Weighted Anderson clusters for a spin-1 Heisenberg strip with three sites, one triangle and one hexagon per cell

Each cell n ∈ ℤ has spins aₙ, bₙ and cₙ of length 1 (ħ = 1), and

H = Σₙ [0.25 aₙ·bₙ + aₙ·cₙ + aₙ·bₙ₊₁ + bₙ·cₙ + cₙ·aₙ₊₂].

Bound the ground-state energy per cell, e, by sharing each coupling among its copies in a finite cluster, equally and then optimally.

Gaps come from the printed, rounded bounds.

If the translates of K add up to H, then e is at least K's lowest level. All bounds are verified and rounded outwards. On the consecutive sites c₁, a₂, b₂, c₂, a₃, b₃ (written c₁…b₃), equal shares give

K = (1/8) (a₂·b₂ + a₃·b₃) + a₂·c₂ + a₂·b₃ + b₂·c₂ + c₁·a₃.

The lowest sectors of K begin at −6.548 for total spin 0 (15 multiplets), −6.068 for 1 (36), −5.035 for 2 (40) and −3.665 for 3 (29). So e ≥ −6.548.

The lowest multiplet has ⟨a₂·b₂⟩ = 0.87 and ⟨a₃·b₃⟩ = −0.20. To first order, moving part of a positive coupling to a copy with a higher mean raises the level. Optimizing and rounding gives

K = 0.75 a₂·b₂ − 0.5 a₃·b₃ + a₂·c₂ + a₂·b₃ + b₂·c₂ + c₁·a₃.

The lowest sectors of K begin at −6.216 for total spin 0, −6.046 for 1, −5.147 for 2 and −4.002 for 3. So e ≥ −6.216.

Matrix-product states of bond dimension χ give e ≤ −4.166 (χ = 2), −4.488 (χ = 4), −4.717 (χ = 8), −4.769 (χ = 16), −4.791 (χ = 32) and −4.796 (χ = 48). For 6 of the 8 clusters tried, picked by their results, the table has the lower bound with equal shares, that level's total spin, and the bound with optimized shares. A gap is the distance to −4.796 as a fraction of |e| ≈ 4.796.

cluster | spins | states | equal shares | total spin | gap | optimized | gap | time
c₁…b₃ | 6 | 729 | −6.548 | 0 | 37% | −6.216 | 30% | 0.05 s
a₁…a₃ | 7 | 2187 | −5.608 | 1 | 17% | −5.256 | 9.6% | 0.09 s
b₁…b₃ | 7 | 2187 | −6.024 | 1 | 26% | −5.735 | 20% | 0.09 s
c₁…c₃ | 7 | 2187 | −5.780 | 1 | 21% | −5.649 | 18% | 0.1 s
a₁…b₃ | 8 | 6561 | −5.412 | 2 | 13% | −5.248 | 9.4% | 0.2 s
c₁…b₄ | 9 | 19683 | −5.150 | 2 | 7.4% | −5.112 | 6.6% | 0.8 s

So −5.112 ≤ e ≤ −4.796. The lower bound comes from the row c₁…b₄, by a separate certificate that is not printed. On a₁…a₃ optimizing gains 0.352. With the rest kept equal, reweighting aₙ·bₙ alone recovers 5% of the unrounded gain; aₙ·cₙ and bₙ·cₙ alone, 93% (separate gains need not add up).

On c₁…b₄, the rounded shares below, listed from left to right, prove e ≥ −5.113. This cluster's −5.112 in the table above uses the shares before rounding. At the optimum, some state of the lowest level gives all copies of a term one mean. The means are uncertified.

term | copies' means at equal shares | new shares | common mean at the optimum | trial state
aₙ·bₙ | 0.76, 0.53, −0.58 | 0.33, −0.1, 0.02 | 0.736 | 0.773
aₙ·cₙ | −1.09, −1.08 | 0.59, 0.41 | −1.123 | −1.138
aₙ·bₙ₊₁ | −1.44, −1.33 | 0.4, 0.6 | −1.461 | −1.369
bₙ·cₙ | −1.38, −1.36 | 0.62, 0.38 | −1.392 | −1.321
cₙ·aₙ₊₂ | −1.40, −1.33 | 0.49, 0.51 | −1.320 | −1.162

With coupling J on aₙ·cₙ, aₙ·bₙ₊₁, bₙ·cₙ and cₙ·aₙ₊₂, the cluster c₁…b₃ has these rounded best shares. The upper bounds use χ ≤ 16.

J | equal-share bound | shares of aₙ·bₙ | e ≥ | e ≤
0.25 | −1.607 | 0.25, 0 | −1.5 | −1.098
0.5 | −3.240 | 0.4, −0.15 | −3.052 | −2.292
1.5 | −9.866 | 1, −0.75 | −9.397 | −7.253
2 | −13.187 | 1.4375, −1.1875 | −12.569 | −9.738